A ring of 23 squares around 2/5 of a flux quantum

· · · · A ·
· · B C D ·
E F G H I ·
J K L ○ M N
O P Q R S T
· U · V W ·

A flux f = 2/5 threads the hole ○, and the lettered unit squares are field-free, with Neumann walls. Bound the lowest eigenvalue λ₁ of the continuum magnetic Laplacian.

Bounds, including those on the difference between two levels, are rounded outwards (lower ones down, upper ones up). Gaps and that difference come from the printed bounds.

For an upper bound, let ψ have constant modulus, and let its phase change only across the strips from the hole to the outside: CH, MN and RV of length 2; JKL of length 3. They add like resistors, to Σ1/length = 11/6, so λ₁ ≤ (4π/5)²/(23×11/6) ≤ 0.150.

From below, split ψ into its means on the squares and a remainder, which costs at least π². That gives 1/λ₁ ≤ 1/a + 1/π², where a is the lowest level of the squares' graph Laplacian, with the phase 4π/5 on QR. Less 0.0409, that matrix has these Gaussian pivots:

square | neighbours | diagonal | pivot
A | D | 0.9591 | 0.959
B | C G | 1.9591 | 1.959
C | B D H | 2.9591 | 2.449
D | A C I | 2.9591 | 1.508
E | F J | 1.9591 | 1.959
F | E G K | 2.9591 | 2.449
G | B F H L | 3.9591 | 2.905
H | C G I | 2.9591 | 1.889
I | D H M | 2.9591 | 1.352
J | E K O | 2.9591 | 2.319
K | F J L P | 3.9591 | 2.783
L | G K Q | 2.9591 | 1.827
M | I N S | 2.9591 | 2.153
N | M T | 1.9591 | 1.495
O | J P | 1.9591 | 1.368
P | K O Q U | 3.9591 | 2.280
Q | L P R | 2.9591 | 1.475
R | Q S V | 2.9591 | 2.281
S | M R T W | 3.9591 | 2.962
T | N S | 1.9591 | 0.698
U | P | 0.9591 | 0.154
V | R W | 1.9591 | 1.200
W | S V | 1.9591 | 0.0029

All 23 are positive, so a > 0.0409 and λ₁ ≥ 0.0407. On Crouzeix–Raviart triangles of diameter h:

h | edges | Liu's bound | linear Ritz | gap/Ritz | time
1 | 153 | 0.0444 | 0.0592 | 25% | 10 ms
1/2 | 582 | 0.0485 | 0.0545 | 11% | 30 ms
1/4 | 2268 | 0.0502 | 0.0527 | 4.7% | 50 ms
1/8 | 8952 | 0.05095 | 0.05190 | 1.8% | 0.3 s

Given Liu's bound on a higher level, Lehmann–Goerisch with quartic elements encloses two.

f | graph bound | given | λ₁ | λ₂ | strips' bound
1/10 | 0.00279 | λ₃ ≥ 0.316 | 0.003555 to 0.003556 | 0.2220 to 0.2221 | 6π²/6325 ≤ 0.00937
1/5 | 0.0109 | λ₃ ≥ 0.336 | 0.01401 to 0.01402 | 0.1918 to 0.1919 | 24π²/6325 ≤ 0.0375
3/10 | 0.0242 | λ₃ ≥ 0.354 | 0.03064 to 0.03066 | 0.1580 to 0.1581 | 54π²/6325 ≤ 0.0843
2/5 | 0.0407 | λ₃ ≥ 0.366 | 0.05141 to 0.05143 | 0.1261 to 0.1263 | 96π²/6325 ≤ 0.150
9/20 | 0.0485 | λ₃ ≥ 0.369 | 0.06107 to 0.06108 | 0.1136 to 0.1137 | 243π²/12650 ≤ 0.190
1/2 | 0.0522 | λ₃ ≥ 0.37 | 0.06561 to 0.06562 | 0.1081 to 0.1083 | 6π²/253 ≤ 0.235

At f = 1/2 they avoid crossing by 0.0424 to 0.0427, and the lower quartic state has these probabilities, in percent and uncertified:

   ·    ·    ·    ·  4.2    ·
   ·    ·  5.5  4.5  3.6    ·
 8.5  7.5  5.8  3.8  2.0    ·
 8.5  7.5  5.8    ○  0.2 <0.1
 8.5  7.4  4.8  1.7  0.3 <0.1
   ·  7.9    ·  1.3  0.7    ·